Two bosons in a one-dimensional trap with a point barrier

Two identical bosons A of mass 1 move on a continuous line, each in a harmonic trap with ħ = ω = 1, at whose centre sits a fixed point barrier B. Pairs repel by gδ(x − x′), with g(AA) = 3 and g(AB) = 2. E is the lowest level of even parity.

Bounds are rounded outwards (lower ones down, upper ones up). Gaps come from the printed numbers.

In mass-scaled coordinates this is a plane oscillator, where a pair of reduced mass μ makes a δ line of strength γ = g√μ: 3√(1/2) = 2.1213 for AA and 2√1 = 2.0000 for AB. Each ordering fills a wedge of angle φ, with cos²φ = (1/2) × 1/1² = 1/2 (45.00°) for AAB and φ = 90° for ABA. Free levels are 1, 3, 3, 5, 5, 5, 7, 7, …, and hard cores on all three pairs give 1 + 180°/90.00° in ABA, so 1 ≤ E ≤ 3.

In the free state with (0, 0) quanta along and across AA, √π V = 2.1213 + 2 × 2.0000 ≈ 6.121, so first order estimates 1 + 6.121/√π = 4.453, beyond even the hard-core value.

Weinstein weakens each line by letting it act on only n Hermite modes. With G their free resolvent, each negative eigenvalue of 1/γ + G(ε) is a level lifted above ε. Take ε = 2.2 and the mode exp(−x²/2), which leaves 1.7 for the motion across. On one line G = Γ(−0.6)/2Γ(−0.1) = 0.1730. Between lines √π G = Σⱼ C(2j, j) 4⁻ʲ cos²ʲφ/(2j + 1 − ε):
AA and AB: −1/1.2 + (1/4)/0.8 + (3/32)/2.8 + (5/128)/4.8 + (35/2048)/6.8 + …, so the whole series gives G = −0.2681
AB and the other AB: −1/1.2, so G = −0.4702.
On AA and the normalized sum of the AB modes (whose coupling to AA gains √2), 1/γ + G = [[0.4714 + 0.1730, −0.3792], [−0.3792, 0.5000 + 0.1730 − 0.4702]], with eigenvalues −0.015 and 0.862. Of one free level under 2.2, none can stay, so E ≥ 2.2. At 2.25, [[0.689, −0.335], [−0.335, 0.266]] lifts zero of one, too few.

Rayleigh–Ritz with polynomials in each wedge's polar coordinates gives upper bounds. Gaps are relative to the shift from 1, about 1.47.
n | trial functions | lower | upper | gap | time
1 | 6 | 2.20 | 2.55 | 24% | 70 ms
2 | 15 | 2.444 | 2.473 | 2.0% | 80 ms
4 | 45 | 2.4660 | 2.4708 | 0.33% | 0.10 s
8 | 91 | 2.4695 | 2.4708 | 0.088% | 0.14 s
16 | 191 | 2.47039 | 2.47076 | 0.025% | 0.26 s
32 | 305 | 2.47063 | 2.47076 | 0.0088% | 1.0 s
So 2.47063 ≤ E ≤ 2.47076. Eight modes give 2.166 without AA (whose trial ⟨V⟩ is 0.087) and 1.599 without AB (whose trial ⟨V⟩ is 0.399).

The same methods enclose the other low levels of this symmetry.
level | free | bounds (lower at n = 8) | all cores hard
second | 3 | [3.71485, 3.71511] | 1 + 180°/45.00° ≈ 5.000 in AAB
third | 3 | [4.3658, 4.3694] | 3 + 180°/90.00° ≈ 5.000 in ABA
fourth | 5 | [5.62298, 5.62362] | 3 + 180°/45.00° ≈ 7.000 in AAB
fifth | 5 | [6.20918, 6.20955] | 5 + 180°/90.00° ≈ 7.000 in ABA
sixth | 5 | [6.2861, 6.2927] | 1 + 540°/90.00° ≈ 7.000 in ABA

Scaling all couplings:
g(AA), g(AB) | lower at n = 16 | upper
0.3, 0.2 | 1.311650 | 1.311663
1.5, 1 | 2.07474 | 2.07501
6, 4 | 2.72812 | 2.72842
30, 20 | 2.94420 | 2.94438